The low levels of HeH₄⁵⁺ as a trigonal bipyramid

Nuclei 1–3 (charge 1) are at height z = 0, 1.5 from the z axis, at azimuths 0°, 120° and 240°; nucleus 4 (charge 2) is at (0,0,1.5); nucleus 5 (charge 1) is at (0,0,−1.5). They are held fixed. An electron in ℝ³, at distances r₁, …, r₅ from them, has H = −½Δ − 1/r₁ − 1/r₂ − 1/r₃ − 2/r₄ − 1/r₅ in atomic units. Which levels lie below −1.36125, and in what order?

Bounds are rounded outwards (lower ones down, upper ones up). Gaps come from the printed bounds.

The point group C₃v makes the sites within {1–3} equivalent. Its 3 symmetry sectors are named here by a function that belongs to each, about the centroid, (s) being the invariant one and φ the azimuth; (x,y) is 2-fold. The second level of (s) is called 2(s). One s orbital on each of the 5 sites spans 3×(s) and (x,y), and the 15 p orbitals span 4×(s), 5×(x,y) and (sin 3φ).

The table gives the distances Rᵢⱼ and, from their unrounded values, the potential of the other charges Zⱼ and ⟨H⟩ (rounded up) in each nucleus's own 1s orbital.
site | to 1 | to 2 | to 3 | to 4 | to 5 | Σ Zⱼ/Rᵢⱼ | 1s energy
1 | 0 | 2.60 | 2.60 | 2.12 | 2.12 | 2.18 | −2.60
4 | 2.12 | 2.12 | 2.12 | 0 | 3 | 1.75 | −3.74
5 | 2.12 | 2.12 | 2.12 | 3 | 0 | 2.08 | −2.51

By Birman–Schwinger, the levels below −(1.65)²/2 are as many as the eigenvalues above 1.65 of Σ ZᵢPᵢₙ/n, where Zᵢ is site i's charge and Pᵢₙ projects on its shell n of Sturmians (hydrogen orbitals with exponent 1.65) in the inner product of −½Δ + 1.36125. Past shell N, replacing 1/n by 0 can only lower that count, and by 1/(N+1) only raise it. The larger count is finite once 6/(N+1) < 1.65, from N = 3 on. Interval arithmetic gives these numbers of levels in each sector, and of states in all:
N | (s) | (x,y) | others | states | time
2 | ≥2 | ≥0 | ≥0 | ≥2 | 10 ms
3 | 2–10 | 1–8 | 0–1 | 4–27 | 30 ms
4 | 4–7 | 1–4 | 0 | 6–15 | 40 ms
6 | 5 | 3 | 0 | 11 | 80 ms
So exactly 11 states, not counting spin, lie below −1.36125.

Moving the exponent from 1.65 until a count changes encloses each level E.
level | N=4 (0.3 s) | N=8 (1.0 s) | N=12 (7.2 s) | functions | last gap/(−E)
1(s) | [−4.15, −3.41] | [−3.86, −3.73] | [−3.823, −3.780] | 664 | 1%
2(s) | [−3.01, −2.60] | [−2.907, −2.860] | [−2.895, −2.878] | 664 | 0.6%
3(s) | [−2.30, −1.58] | [−2.132, −2.076] | [−2.116, −2.096] | 664 | 1%
4(s) | [−1.87, −1.53] | [−1.791, −1.775] | [−1.7865, −1.7820] | 664 | 0.3%
5(s) | [−1.72, −1.05] | [−1.477, −1.421] | [−1.458, −1.440] | 664 | 1%
1(x,y) | [−2.54, −2.26] | [−2.475, −2.455] | [−2.4695, −2.4633] | 1078 | 0.3%
2(x,y) | [−1.82, −1.33] | [−1.722, −1.704] | [−1.7175, −1.7129] | 1078 | 0.3%
3(x,y) | [−1.66, −1.29] | [−1.6064, −1.5996] | [−1.6047, −1.6028] | 1078 | 0.1%
Of 15 pairs of levels in different sectors, these columns order 8, 15 and 15. N = 12 proves 1(s) < 2(s) < 1(x,y) < 3(s) < 4(s) < 2(x,y) < 3(x,y) < 5(s).

The first excitation, to 2(s), costs between 0.885 and 0.945.

With all lengths times 0.5, N = 12 gives 1(s) in [−5.7978, −5.7892], 2(s) in [−3.960, −3.948], 1(x,y) in [−3.4147, −3.4116], 3(s) in [−2.4085, −2.4055], 4(s) in [−2.2083, −2.1994], 2(x,y) in [−1.9460, −1.9448], 3(x,y) in [−1.89235, −1.89146] and 5(s) in [−1.7793, −1.7722]. So these levels have the same order at both sizes.